Ising model on the ruby lattice, with J₁, J₂, J₄, J₅, J₆ and h

The infinite ruby lattice has sites (−1,−1), (2,−1), (1,1), (3,1), (−1,2), (1,3), repeated with periods (5,0) and (0,5), with metric R² = x² + xy + y². Each site has a spin σ = ±1, and H = Σ J σᵢσⱼ − Σ h σᵢ, counting each pair once, with couplings labelled by symmetry class.

class | R² | example | pairs per site
1 | 3 | (2,−1) to (1,1) | 1
2 | 4 | (1,1) to (3,1) | 1
4 | 9 | (−2,1) to (1,1) | 1
5 | 12 | (−1,−1) to (1,1) | 1/2
6 | 13 | (1,1) to (4,2) | 2

Bound the ground-state energy per site, E₀, for (J₁, J₂, J₄, J₅, J₆, h) = (4, −3, 1, 1, 1, 12), (10, −2, 1, −3, 1, 16) and (3, 1, −2, 1, 1, 12).

With spatial averages M = ⟨σ⟩ and C = ⟨σᵢσⱼ⟩, the energy per site is E = J₁C₁ + J₂C₂ + J₄C₄ + (1/2)J₅C₅ + 2J₆C₆ − hM. An inequality that holds in every state of a small cluster can be averaged over all the cluster's symmetry images. That makes it a linear constraint on these moments in any configuration, periodic or not. Below, a, b, c, … are the values on a cluster's sites, in order, and brackets give the classes of their pairs. Each step adds a constraint that the last optimum violates, and minimizes E again. The steps were picked from a wider search, with the final certificate known.

For (4, −3, 1, 1, 1, 12), E = −12M + 4C₁ − 3C₂ + C₄ + (1/2)C₅ + 2C₆. Term by term, E ≥ −45/2 at the moments (M, C₁, C₂, C₄, C₅, C₆) = (1, −1, 1, −1, −1, −1).
On the pair a (2,−1), b (1,1) [in class 1], L₁ = ⟨(1−a)(1−b)⟩ = 1 − 2M + C₁ ≥ 0. It was −2 at the last optimum; now linear programming gives E ≥ −29/2 at (1, 1, 1, −1, −1, −1).
On (1,1), (4,2) [in class 6], L₂ = ⟨(1−a)(1−b)⟩ = 1 − 2M + C₆ ≥ 0. It was −2; now E ≥ −21/2 at (1, 1, 1, −1, −1, 1).
On (−1,−1), (1,1) [in class 5], L₃ = ⟨(1−a)(1−b)⟩ = 1 − 2M + C₅ ≥ 0. It was −2, but (0, −1, 1, −1, −1, −1) still reaches −21/2.
On the triangle a (−2,1), b (1,1), c (−1,2) [ac, bc in class 1; ab in 4], ⟨(a+b+c)²⟩ = 3 + 4C₁ + 2C₄ ≥ 1, as the sum is odd, so L₄ = 1 + 2C₁ + C₄ ≥ 0. It was −2; now E ≥ −10 at (1/2, 0, 1, −1, 0, 0).
On (−2,1), (1,1) [in class 4], L₅ = ⟨(1−a)(1−b)⟩ = 1 − 2M + C₄ ≥ 0. It was −1; now E ≥ −19/2 at (1/3, −1/3, 1, −1/3, −1/3, −1/3).
On a (2,−1), b (−2,1), c (1,1), d (−1,2) [ac, bd, cd in 1; ad, bc in 4; ab in 5], ⟨(a+b+c+d−1)²⟩ = 5 − 8M + 6C₁ + 4C₄ + 2C₅ ≥ 1, so L₆ = 2 − 4M + 3C₁ + 2C₄ + C₅ ≥ 0. It was −4/3; now E ≥ −9 at (1/2, 0, 1, 0, 0, 0).
On a (1,−2), b (2,−1), c (−2,1), d (1,1), e (−1,2) [ab, bd, ce, de in 1; ac, ad, be, cd in 4; ae, bc in 5], ⟨(a+b+c+d+e−2)²⟩ = 9 − 20M + 8C₁ + 8C₄ + 4C₅ ≥ 1, so L₇ = 2 − 5M + 2C₁ + 2C₄ + C₅ ≥ 0. It was −1/2; now E ≥ −53/6 at (1/3, −1/3, 1, −1/3, 1, −1/3).
The certificate is E + 53/6 = (17/6)L₁ + 2L₂ + (1/6)L₆ + (1/3)L₇ + 3(1 − C₂), in which no term is negative. From above, a search of periodic cells suggests σ = −1 only at (−2,1), (1,1), (3,1), (1,3), (1,6), (1,8), with periods (5,5), (−5,10) (18-site cell). Per cell 12 of 18, 0 of 18, 6 of 18, 6 of 9 and 24 of 36 pairs are antiparallel, and the moments are (1/3, −1/3, 1, 1/3, −1/3, −1/3), so E₀ = −53/6.
Relative to the ordering energy (a uniformly random configuration’s energy minus this one’s), 53/6, the gap went 155%, 64%, 19%, 19%, 13%, 7.5%, 1.9%, 0, and dropping one constraint reopens it to 37% (L₁), 30% (L₂), 1.1% (L₆) or 1.9% (L₇). The simpler choice of σ = −1 only where x ≡ 2, 4 mod 5 (6-site cell) has moments (0, −1, 1, 1, −1, −1), so the certificate's nonzero term is L₇ = 1, and it lies (1/3)·1 = 1/3 above the lower bound.

For (10, −2, 1, −3, 1, 16), E = −16M + 10C₁ − 2C₂ + C₄ − (3/2)C₅ + 2C₆. With L₁ to L₇, E ≥ −29/2 at (0, −1, 1, 1, 1, −1).
On (2,−1), (−2,1), (1,1) [ac in 1; bc in 4; ab in 5], (a−b+c)² ≥ 1 gives L₈ = 1 + C₁ − C₄ − C₅ ≥ 0. It was −2; now E ≥ −79/6 at (1/3, −1/3, 1, −1/3, 1, −1/3).
On (1,−2), (1,1), (3,1) [bc in 2; ab in 4; ac in a further class 7, with R² = 19], (a+b−c)² ≥ 1 gives 1 − C₂ + C₄ − C₇ ≥ 0. On (3,−4), (1,1), (3,1) [bc in 2; ab in 7; ac in a further class 8′, with R² = 25], (a+b−c)² ≥ 1 gives 1 − C₂ + C₇ − C₈′ ≥ 0. On a (2,−1), b (1,1), c (−1,2), d (4,2) [ab, bc in 1; ac in 4; bd in 6; ad in 7; cd in 8′], ⟨(a+b+c+d−1)²⟩ = 5 − 8M + 4C₁ + 2C₄ + 2C₆ + 2C₇ + 2C₈′ ≥ 1, so 2 − 4M + 2C₁ + C₄ + C₆ + C₇ + C₈′ ≥ 0. Adding these three with weights 2, 1 and 1 cancels C₇ and C₈′ and leaves L₉ = 5 − 4M + 2C₁ − 3C₂ + 3C₄ + C₆ ≥ 0. It was −4/3; now E ≥ −25/2 at (1/5, −3/5, 1, 1/5, 1/5, −3/5).
The certificate is E + 25/2 = (11/2)L₁ + (3/2)L₂ + L₄ + (3/2)L₈ + (1/2)L₉ + (1/2)(1 − C₂). Take σ = −1 only at (−1,−8), (4,−8), (11,−7), (−3,−6), (−1,−6), (2,−6), (4,−6), (−7,−4), (6,−4), (8,−4), (11,−4), (−1,−3), (6,−2), (11,−2), (−3,−1), (−1,−1), (−7,1), (1,1), (3,1), (6,1), (8,1), (11,1), (−4,3), (1,3), (6,3), (11,3), (−6,7), (−1,7), (4,7), (9,7), (−3,9), (−1,9), (2,9), (4,9), (7,9), (9,9), (−7,11), (11,11), with periods (20,0), (0,20) (96-site cell). Per cell 76 of 96, 4 of 96, 40 of 96, 18 of 48 and 144 of 192 pairs are antiparallel, and the moments are (5/24, −7/12, 11/12, 1/6, 1/4, −1/2), so −25/2 ≤ E₀ ≤ −293/24. The gap, (3/2)·(1/12) + (1/2)·(1/4) + (1/2)·(1/12) = 7/24, comes from L₂ = 1/12, L₉ = 1/4 and 1 − C₂ = 1/12. The search did not close it.
Relative to the ordering energy, 293/24, the gap went 19%, 7.8%, 2.4%, and dropping one constraint widens it to 8.3% (L₁), 7.8% (L₂), 19% (L₈) or 7.8% (L₉). Dropping just L₄ costs nothing. The simpler choice of σ = −1 only at (−3,−6), (−1,−6), (2,−6), (4,−6), (6,−4), (8,−4), (−1,−3), (6,−2), (−3,−1), (−1,−1), (1,1), (3,1), (6,1), (8,1), (1,3), (6,3), (−3,4), (8,6), (−1,7), (4,7), with periods (15,0), (0,15) (54-site cell) has moments (7/27, −13/27, 23/27, −1/27, 5/9, −1/3), so the certificate's nonzero terms are L₂ = 4/27 and 1 − C₂ = 4/27, and it lies (3/2)·(4/27) + (1/2)·(4/27) = 8/27 above the lower bound.

For (3, 1, −2, 1, 1, 12), E = −12M + 3C₁ + C₂ − 2C₄ + (1/2)C₅ + 2C₆. With L₁ to L₉, E ≥ −19/2 at (1, 1, −1, 1, 1, 1).
On (1,1), (3,1) [in class 2], L₁₀ = ⟨(1−a)(1−b)⟩ = 1 − 2M + C₂ ≥ 0. It was −2; now E ≥ −17/2 at (0, −1, −1, 1, −1, −1).
On (1,1), (3,1), (1,3) [all pairs in class 2], (a+b+c)² ≥ 1 gives L₁₁ = 1 + 3C₂ ≥ 0. It was −2; now E ≥ −49/6 at (1/3, −1/3, −1/3, 1, −1/3, −1/3).
On a (2,−1), b (1,1), c (3,1), d (−1,2), e (1,3) [ab, bd in 1; bc, be, ce in 2; ac, de in a further class 3, with R² = 7; ad in 4; ae, cd in 6], ⟨(2a+b+c−d+2e−2)²⟩ = 15 − 20M + 2C₁ + 10C₂ − 4C₄ + 6C₆ ≥ 1, so L₁₂ = 7 − 10M + C₁ + 5C₂ − 2C₄ + 3C₆ ≥ 0. It was −4/3; now E ≥ −8 at (1/2, 0, 0, 1, 0, 0).
On a (2,−1), b (4,−1), c (1,1), d (3,1), e (−1,2), f (4,2), g (1,3), k (−1,4), l (2,4), add these lines, whose means follow the arrows:
  −3(a + b + e + f + k + l) − 6(c + d + g) → −36M
  ac + bd + ce + df + gk + gl → 6C₁
  2(ab + cd + cg + dg + ek + fl) → 12C₂
  −2(ae + bf + kl) → −6C₄
  2(ag + bg + cf + cl + de + dk) → 12C₆
Over 2⁹ states the least sum is −20, so L₁₃ = 10 − 18M + 3C₁ + 6C₂ − 3C₄ + 6C₆ ≥ 0. It was −2; now E ≥ −47/6 at (2/3, 1/3, 1/3, 1, 1/3, 1/3).
The certificate is E + 47/6 = (11/4)L₁ + (3/2)L₂ + (1/2)L₃ + (1/2)L₁₀ + (1/12)L₁₃ + (7/4)(1 − C₄). Take σ = −1 only where 4x − y ≡ 2, 14 mod 15 (18-site cell). Per cell 6 of 18, 6 of 18, 0 of 18, 3 of 9 and 12 of 36 pairs are antiparallel, which matches the optimum, so E₀ = −47/6.
Relative to the ordering energy, 47/6, the gap went 21%, 8.5%, 4.3%, 2.1%, 0, and dropping one constraint reopens it to 5.3% (L₁), 13% (L₂), 8.5% (L₃), 4.3% (L₁₀) or 2.1% (L₁₃). For general couplings the multipliers are (2J₁ − 2J₂ − J₅ − 4J₆ + h)/4 on L₁, (h − 2J₁ − 2J₂ − J₅)/2 on L₂, J₅/2 on L₃, (h − 2J₁ − J₅ − 4J₆)/2 on L₁₀, (2J₁ + 2J₂ + J₅ + 4J₆ − h)/12 on L₁₃ and (h − 2J₁ − 2J₂ − 4J₄ − J₅ − 4J₆)/4 on (1 − C₄). Varying h alone, the proof holds for 11 ≤ h ≤ 13. Below 11 the structure is beaten by σ = −1 only where 4x − y ≡ 2, 4, 7, 14 mod 15 (18-site cell), with moments (1/3, −1/3, 1/3, 1, −1/3, −1/3). Above 13 it is beaten by σ = +1 everywhere, with moments (1, 1, 1, 1, 1, 1).

The searches whose results were kept took 1 s.